Extinction rate of a population with threshold infection, hopping and coalescence

Each site of an infinite chain is empty (0) or holds a particle (1). Strings of adjacent sites change as follows:
1 → 0 at rate 1
100 → 110, 001 → 011 and 101 → 111 at rate 0.25 each
10 → 01 and 01 → 10 at rate 0.25 each
11 → 10 and 11 → 01 at rate 0.5 each
Bound the gap α above the empty state: the supremum of the rates at which the mean particle number decays exponentially from every finite start.

Bounds are rounded outwards (lower ones down, upper ones up). Percentages come from the printed bounds.

Let [w] count the occurrences of a pattern w, with * for any site, and let a prime denote the expected rate of change. Empty sites can be eliminated, as in [10] = [1] − [11]. Then
[1]′ = −0.5[1] − 1.5[11] − 0.25[1*1] + 0.25[111]
[11]′ = 0.5[1] − 4[11] + 0.5[1*1] − [111]
[1*1]′ = [11] − 3[1*1] − 1.5[111] + [1**1] − [1*11] − [11*1] + 0.5[1111]
[111]′ = 0.5[11] + 0.25[1*1] − 6.25[111] + 0.25[1*11] + 0.25[11*1] − [1111]

Lower bounds. These equations need not close. It is enough to find a combination F, at least a multiple of the particle number, with F′ ≤ −γF in every finite configuration; then α ≥ γ.
- F = [1] has F′ = −0.5[1] − 1.5[11] − 0.25[1*1] + 0.25[111]. On the configurations 1, 11, 101, 111, 1001, 1011, 1101, 1111, −F′/F is 0.50, 1.25, 0.63, 1.50, 0.50, 1.08, 1.08, 1.63. In general −F′ − 0.5F = 1.5[11] + 0.25[101] ≥ 0, so α ≥ 0.5.
- F = 8[1] − 3[11] = 5[1] + 3[01] has F′ = −5.5[1] − 3.5[1*1] + 5[111]. On the configurations 1, 11, 101, 111, 1001, 1011, 1101, 1111, −F′/F is 0.69, 0.85, 0.91, 0.83, 0.69, 0.95, 0.95, 0.83. In general −F′ − 0.68F = 0.06[1] + 0.54[11] + 1.5[011] + 3.5[101] ≥ 0, so α ≥ 0.68.
- F = 15[1] − 7[11] − 2[1*1] + 2[111] = 8[1] + 5[01] + 2[001] has F′ = −11[1] + 4.5[11] − 0.75[1*1] + 1.25[111] − 2[1**1] + 2.5[1*11] + 2.5[11*1] − 3[1111]. On the configurations 1, 11, 101, 111, 1001, 1011, 1101, 1111, −F′/F is 0.73, 0.76, 0.81, 0.76, 0.80, 0.80, 0.80, 0.76. In general −F′ − 0.73F = 0.05[1] + 0.11[11] + 1.71[101] + 0.5[0011] + 0.5[0101] + 2[1001] ≥ 0, so α ≥ 0.73.

Upper bounds. Ending the process once its particles span more than 3 sites only speeds the decay. The shapes 1, 11, 101, 111 then have the generator G = [[−1.5,0.5,0,0], [3,−4,0.5,0.5], [2,0.5,−3.75,0.25], [0,3,2,−6]]. The vector f = (11, 14, 11, 12) has −Gf = (9.5, 11.5, 9.25, 8) ≤ 0.864f, so α ≤ 0.864. Widths 2, 4, 6, 9, 12 with f optimized give 1.00, 0.794, 0.7580, 0.75006, 0.749395 (the last in 4 s).

An F with F′ ≥ −γF likewise gives α ≤ γ. Linear programs over the patterns up to each length, verified in integers, give:
length | α ≥ | α ≤ | seconds
1 | 0.500 | 2.00 | 0.1
2 | 0.697 | 1.12 | 0.2
3 | 0.7428 | 0.870 | 0.2
4 | 0.74848 | 0.794 | 0.2
5 | 0.74919 | 0.768 | 0.3
6 | 0.749310 | 0.7569 | 0.7
8 | 0.749330 | 0.7507 | 17

So 0.749330 ≤ α ≤ 0.749395, a width of 0.0087% of the upper bound. Counts of single sites reach 67% of the upper bound.